Two-electron density-matrix bounds for the cyclohexadienyl radical (C₆H₇), (9e, 9o)

The model geometry is C2v, with these bond lengths in Å: C1–C2, C1–C6 1.40; C2–C3, C5–C6 1.36; C3–C4, C4–C5 1.49; C1–H1 1.08; C2–H2, C6–H7 1.08; C3–H3, C5–H6 1.08; C4–H4, C4–H5 1.10. Angles: C5–C4–C3 113°, C2–C3–C4 122°, H4–C4–C3 110°, H3–C3–C4 117°, H2–C2–C3 120°. Dihedrals: C5–C4–C3–C2 0°, C1–C2–C3–C4 0°, H4–C4–C3–C2 about 123°, H3–C3–C4–C5 180°, H2–C2–C3–C4 180°, H1–C1–C2–C3 180°. H is the Coulomb Hamiltonian of 9 electrons in the 9 natural orbitals of a ²B₁ CASSCF/6-31G solution, with 17 inner orbitals (10 a₁, 1 b₁, 6 b₂) kept full. This finite model is defined by its integrals in double precision, and its lower bounds say nothing about the continuum.

Orbitals (C2v labels; main atomic weights):
1 (a₁): σ(C2–H2, C6–H7); H2/H7 1s 43%, C2/C6 2p 39%
2 (b₂): σ(C2–H2, C6–H7); H2/H7 1s 45%, C2/C6 2p 42%
3 (b₁): π(C–C); C2/C6 2p 51%, C1 2p 28%
4 (a₂): π(C2–C3, C5–C6); C3/C5 2p 50%, C2/C6 2p 50%
5 (b₁): nonbonding; C3/C5 2p 49%, C1 2p 45%
6 (a₂): π*(C2–C3, C5–C6); C2/C6 2p 50%, C3/C5 2p 50%
7 (b₁): π*(C–C); C2/C6 2p 49%, C1 2p 26%
8 (a₁): σ*(C2–H2, C6–H7); H2/H7 1s 55%, C2/C6 2p 24%
9 (b₂): σ*(C2–H2, C6–H7); H2/H7 1s 53%, C2/C6 2p 29%

The determinant Φ with occupations |222210000⟩ and unpaired spins up lies at −231.1326 hartree. E is H's lowest doublet eigenvalue, in millihartree (mEh) from there, and −E will be called the correlation energy. How closely does each positivity condition bound E, and what does it forbid?

Energy bounds are rounded outwards (lower ones down, upper ones up). The gaps and percentages that follow come from the printed numbers, and are rounded down where marked ≥.

⟨H⟩ is linear in the one- and two-electron density matrices (the moments), so its minimum under conditions that every state obeys is a lower bound, here certified in interval arithmetic. The minimizing moments are called the optimum. With annihilators a, occupations n = a†a and their total N, ⟨B†B⟩ ≥ 0 for any linear combination B of monomials aa (D), a†a† (Q) or a†a (G). For aaa (T1) or a†aa (T2), the three-electron terms cancel in ⟨B†B + BB†⟩ ≥ 0. With S_z = S = 1/2, the sum rules are ⟨X(N↑ − 5)⟩ = ⟨X(N↓ − 4)⟩ = ⟨XS₊⟩ = 0 for X = 1 or a†a. They fix 10 ↑↑, 20 ↑↓ and 6 ↓↓ electron pairs, and 6, 20 and 10 hole pairs. The 1,263 distinct moments fill blocks of these sizes.
operators | A₁ | A₂ | B₁ | B₂
D, Q, ΔS_z = 0 | 21 | 20 | 20 | 20
D, Q, ΔS_z = ±1 | 6 | 10 | 10 | 10
G, ΔS_z = 0 | 42 | 40 | 40 | 40
G, ΔS_z = ±1 | 21 | 20 | 20 | 20
T1, ΔS_z = ±1/2 | 82 | 82 | 78 | 82
T1, ΔS_z = ±3/2 | 22 | 22 | 18 | 22
T2, ΔS_z = ±1/2 | 264 | 264 | 261 | 264
T2, ΔS_z = ±3/2 | 82 | 82 | 78 | 82

H couples Φ by V = 58 mEh to a function with occupations |222111000⟩ that lies Δ = 335 above it, so those two alone reach about Δ/2 − √(V² + Δ²/4) = −9.8. Full CI (2,220 ²B₁ functions) gives a state Ψ with the leading weights |222210000⟩ 0.851, |222111000⟩ 0.042, |221210100⟩ 0.023, |221111100⟩ 0.019, |222012000⟩ 0.018, |112210011⟩ 0.0070 and occupations 1.981, 1.981, 1.929, 1.875, 1.000, 0.126, 0.070, 0.019, 0.018. Ψ proves E ≤ −109.6161 and is numerically exact, so a lower bound's gap to that is its own slack. Among cheaper upper bounds, CISD (119 functions) gives −100.1, CISDT (539 functions) gives −105.4 and CISDTQ (1,299 functions) gives −109.36, with excitations counted by orbital occupations.

In the ladder, Pauli caps each spin orbital at one electron. An eigenvalue is the least value of a condition's mean square over B with coefficients of norm 1, and the last column has those below −10⁻⁵ of the next two conditions, at each optimum.
conditions | E ≥ | gap | gap over −E | seconds | eigenvalues
D | −6967 | 6857.3839 | 6256% | 1.2 | Q −3.5, G −16
D+Pauli | −4359 | 4249.3839 | 3877% | 1.1 | Q −1.0, G −6.6
DQ | −1157 | 1047.3839 | 956% | 1.1 | G −2.8, T1 −0.50
DG | −122.31 | 12.6939 | 12% | 1.6 | Q −0.023, T1 −0.023
DQG | −118.43 | 8.8139 | 8.0% | 1.5 | T1 −0.0098, T2 −0.017
DQG+T1 | −111.301 | 1.6849 | 1.5% | 3.1 | T2 −0.0035
DQG+T2 | −109.7810 | 0.1649 | 0.15% | 20 | T1 −0.00004
DQG+T1+T2 | −109.7750 | 0.1589 | 0.14% | 23 | –

D alone lets orbital 1 [σ(C2–H2, C6–H7)] hold 4.44 electrons, and Pauli closes 38% of the D gap.

The D+Pauli optimum violates Q, for example on orbitals 1, 2 [σ(C2–H2, C6–H7)]. For B = a†₁↓a†₂↓, B†B = (1−n₁↓)(1−n₂↓) = 1 − n₁↓ − n₂↓ + n₁↓n₂↓ has the rounded mean 0.000 in Ψ, but −0.984 in that optimum. In all, Q closes 75% of the D+Pauli gap. Imposing this inequality alone gives E ≥ −4352, or 0.2% of the gain from Q. All of Q on these 2 orbitals gives E ≥ −3366, or 31% of that gain.

The DQ optimum violates G, for example on orbitals 1, 2 [σ(C2–H2, C6–H7)], 6 [π*(C2–C3, C5–C6)] and 7 [π*(C–C)]. Take B₁ = a†₆↑a₂↑ and B₂ = a†₇↓a₁↓.
rounded mean of | Ψ | DQ
B₁†B₁ = n₂↑(1−n₆↑) = n₂↑ − n₂↑n₆↑ | 0.913 | −0.177
B₂†B₂ = n₁↓(1−n₇↓) = n₁↓ − n₁↓n₇↓ | 0.967 | −0.195
B₁†B₂ = a†₂↑a₆↑a†₇↓a₁↓ = −a†₂↑a†₇↓a₆↑a₁↓ | 0.000 | −0.685
The last column's −0.195 for B₂ is already impossible, and the cross term makes it worse. For B = B₁ + B₂, ⟨B†B⟩ = −0.177 − 0.195 − 2×0.685 = −1.742, against 1.880 in Ψ. In all, G closes 99.2% of the DQ gap. Imposing this 2×2 block alone gains next to nothing. All of G on these 4 orbitals gains next to nothing.

The DG optimum violates Q, for example on orbitals 3 [π(C–C)], 4 [π(C2–C3, C5–C6)], 6 [π*(C2–C3, C5–C6)] and 7 [π*(C–C)]. Take B₁ = a†₃↑a†₇↑ and B₂ = a†₄↑a†₆↑.
rounded mean of | Ψ | DG
B₁†B₁ = (1−n₃↑)(1−n₇↑) = 1 − n₃↑ − n₇↑ + n₃↑n₇↑ | 0.011 | 0.006
B₂†B₂ = (1−n₄↑)(1−n₆↑) = 1 − n₄↑ − n₆↑ + n₄↑n₆↑ | 0.011 | 0.006
B₁†B₂ = a₇↑a₃↑a†₄↑a†₆↑ = a†₄↑a†₆↑a₇↑a₃↑ | −0.010 | −0.010
In the last column the cross term's size exceeds the Cauchy–Schwarz limit √(0.006×0.006) = 0.006. For B = B₁ + B₂, ⟨B†B⟩ = 0.006 + 0.006 − 2×0.010 = −0.008, against 0.002 in Ψ. In all, Q closes 31% of the DG gap. Imposing this 2×2 block alone gives E ≥ −122.28, or 0.8% of the gain from Q. All of Q on these 4 orbitals gives E ≥ −122.04, or 7.0% of that gain.

The DQG optimum violates T1, for example on orbitals 4 [π(C2–C3, C5–C6)], 5 [nonbonding] and 6 [π*(C2–C3, C5–C6)]. Take B₁ = a₆↓a₆↑a₄↓ and B₂ = a₆↓a₅↓a₅↑ (braces are anticommutators).
rounded mean of | Ψ | DQG
{B₁†, B₁} = n₄↓n₆↑n₆↓ + (1−n₄↓)(1−n₆↑)(1−n₆↓) = 1 − n₄↓ − n₆↑ − n₆↓ + n₄↓n₆↑ + n₄↓n₆↓ + n₆↑n₆↓ | 0.0111 | 0.0039
{B₂†, B₂} = n₅↑n₅↓n₆↓ + (1−n₅↑)(1−n₅↓)(1−n₆↓) | 0.0028 | 0.0026
{B₁†, B₂} = [n₆↓ + (1−n₆↓)]a†₄↓a†₆↑a₅↓a₅↑ = a†₄↓a†₆↑a₅↓a₅↑ | 0.0028 | 0.0066
In the last column the cross term's size exceeds the Cauchy–Schwarz limit √(0.0039×0.0026) = 0.0032. For B = B₁ − B₂, ⟨B†B + BB†⟩ = 0.0039 + 0.0026 − 2×0.0066 = −0.0067, against 0.0083 in Ψ. In all, T1 closes 81% of the DQG gap. Imposing this 2×2 block alone gives E ≥ −118.39, or 0.6% of the gain from T1. All of T1 on these 3 orbitals gives E ≥ −118.37, or 0.8% of that gain.

The DQG optimum violates T2, for example on orbitals 1 [σ(C2–H2, C6–H7)], 4 [π(C2–C3, C5–C6)] and 8 [σ*(C2–H2, C6–H7)]. For B = a†₄↓a₈↑a₁↑, {B†, B} = n₁↑(1−n₄↓)n₈↑ + (1−n₁↑)n₄↓(1−n₈↑) = n₄↓ − n₁↑n₄↓ + n₁↑n₈↑ − n₄↓n₈↑ has the mean 0.005 in Ψ, but −0.003 in that optimum. In all, T2 closes 98% of the DQG gap. Imposing this inequality alone gains next to nothing. All of T2 on these 3 orbitals gains next to nothing.

T2 closes 91% of the DQG+T1 gap. Its eigenvalue −0.0035 at that optimum belongs to B = 0.32 a†₈↑a₉↑a₂↓ + 0.31 a†₁↑a₂↓a₂↑ + 0.31 a†₈↓a₉↓a₂↓ + 0.30 a†₉↑a₈↑a₂↓ + 0.29 a†₉↓a₈↓a₂↓ + …

The optima's moments, here and above, are uncertified. In this selection, n with no arrow counts both spins, and S is an orbital's spin.
rounded mean of | Ψ | DQG+T1+T2 | DQG+T1 | DQG | DQ
n₁ | 1.981 | 1.981 | 1.980 | 1.979 | 1.102
n₂ | 1.981 | 1.981 | 1.979 | 1.979 | 1.090
n₃ | 1.929 | 1.929 | 1.929 | 1.926 | 1.101
n₄ | 1.875 | 1.875 | 1.872 | 1.865 | 1.048
n₅ | 1.000 | 1.000 | 1.001 | 1.000 | 1.001
n₆ | 0.126 | 0.127 | 0.130 | 0.137 | 0.953
n₇ | 0.070 | 0.070 | 0.069 | 0.073 | 0.899
n₈ | 0.019 | 0.019 | 0.020 | 0.021 | 0.911
n₉ | 0.018 | 0.019 | 0.019 | 0.021 | 0.897
a†₆↑a†₆↓a₄↓a₄↑ | −0.135 | −0.135 | −0.138 | −0.139 | −0.040
a†₇↑a†₇↓a₃↓a₃↑ | −0.068 | −0.068 | −0.071 | −0.080 | 0.124
a†₆↑a†₆↓a₃↓a₃↑ | −0.058 | −0.058 | −0.055 | −0.060 | −0.042
S₅·S₆ | −0.021 | −0.021 | −0.020 | −0.021 | −0.123
S₄·S₅ | −0.021 | −0.021 | −0.020 | −0.022 | 0.005

So −109.7750 ≤ E ≤ −109.6161. CISD provably holds at least 100.1/118.43 ≥ 84.5% of the correlation energy by DQG, and 100.1/109.7750 ≥ 91.1% by DQG+T1+T2.